Seven quantum particles joined as a network of 12 bonds: bounds from springs

Seven distinguishable particles of mass 1 move in the three-dimensional continuum at zero total momentum. They are bonded along 12, 13, 14, 15, 23, 24, 25, 34, 35, 45, 46, 57, and H = Σpᵢ²/2mᵢ + Σ_bonds v(r), with ħ = 1. Bound the ground-state energy E for v = ln r and v = r³.

Bounds are rounded outwards (lower ones down, upper ones up), and the constants in their formulas in the safe direction. Percentages come from the printed numbers.

If the kinetic energy is at least Σap², with each p conjugate to its bond, then E is at least the sum of the lowest levels e(a) of ap² + v. The naive split divides each particle's 1/2m equally among its bonds. Any springs kr²/2 on the bonds give a split that wastes nothing: if their ground state has ⟨r²⟩ = (3/2)D on a bond, then a = kD²/2 and p = Σₗ⟨rₗ·r⟩pₗ/⟨r²⟩ (optimized Hall–Post). In the tables D, a and e are rounded down in turn, and sums count each bond of a row. For k = 1 the normal modes' z = ω² solve (z − 5)²(z² − 7z + 5)(z² − 7z + 7) = 0, and are 0.807, 1.21, 5, 5, 5.79, 6.19, so Σω = ΣD ≈ 11.4.
bonds | naive a | D | a
12, 13, 23 | 1/8 + 1/8 = 1/4 | 0.894427 | 0.399999
14, 15, 24, 25, 34, 35 | 1/8 + 1/10 = 9/40 | 0.875249 | 0.383030
45 | 1/10 + 1/10 = 1/5 | 0.854555 | 0.365132
46, 57 | 1/10 + 1/2 = 3/5 | 1.287889 | 0.829329

For v = ln r, scaling gives e(a) ≥ 1.04433 + (ln a)/2. The best springs obey k ∝ 1/D, solved by iteration (0.06 s) and rounded.
bond | naive e | e at k = 1 | tuned k | D | a | e
12 (×3) | 0.3511 | 0.5861 | 0.96 | 0.9090 | 0.3966 | 0.5819
14 (×6) | 0.2985 | 0.5645 | 0.98 | 0.8924 | 0.3902 | 0.5737
45 | 0.2396 | 0.5405 | 1 | 0.8750 | 0.3828 | 0.5642
46 (×2) | 0.7889 | 0.9507 | 0.49 | 1.7901 | 0.7850 | 0.9232
Summing over bonds gives E ≥ 4.6617 (naive), 7.5872 (k = 1) and 7.5985 (tuned k). Parabolas α + 0.581 kr²/2 that touch v lie above it, so envelope theory gives Σα + (3/2)Σω ≤ −1.9067 + 15.7426 × √0.581, and E ≤ 10.0929. A Gaussian with variances sD has ⟨H⟩ ≤ 3.9357/s + 6 ln s + 4.4090, so E ≤ 7.8790 at s = 0.656. Write it as exp(−ρ²/4s). Any function of this hyperradius ρ sees at most −0.87460∇² + 12 ln ρ − 12.593 in 18 dimensions, the operator that reproduces those terms, so E ≤ 7.8244.
Thus 7.5985 ≤ E ≤ 7.8244. Relative to ⟨T⟩ = 6, the three splits fall short by 53%, 4.0% and 3.8%, and the envelope misses by 38%. Tuning the springs closes 5% of the gap left at k = 1.

For v = r³, scaling gives e(a) ≥ 3.45056 a^(3/5). The best springs obey k ∝ √D, solved by iteration (0.06 s) and rounded.
bond | naive e | e at k = 1 | tuned k | D | a | e
12 (×3) | 1.501 | 1.99124 | 0.86 | 0.966736 | 0.401868 | 1.99682
14 (×6) | 1.409 | 1.94012 | 0.85 | 0.946481 | 0.380726 | 1.93311
45 | 1.313 | 1.88520 | 0.84 | 0.924231 | 0.358765 | 1.86541
46 (×2) | 2.539 | 3.08408 | 1 | 1.296050 | 0.839872 | 3.10754
Summing over bonds gives E ≥ 19.348 (naive), 25.66780 (k = 1) and 25.66961 (tuned k). Parabolas α + 3.15 kr²/2 that touch v lie below it, so envelope theory gives Σα + (3/2)Σω ≥ −4.738 + 16.034 × √3.15, and E ≥ 23.719. A Gaussian with variances sD has ⟨H⟩ ≤ 4.0087/s + 77.975 s^(3/2), so E ≤ 25.756 at s = 0.259. Functions of its hyperradius see at most −0.89083∇² + 0.98084 ρ³ in 18 dimensions, so E ≤ 25.735.
Thus 25.66961 ≤ E ≤ 25.735. Relative to the best upper bound, the three splits fall short by 25%, 0.26% and 0.25%, and the envelope misses by 7.8%. Tuning the springs closes 3% of the gap left at k = 1.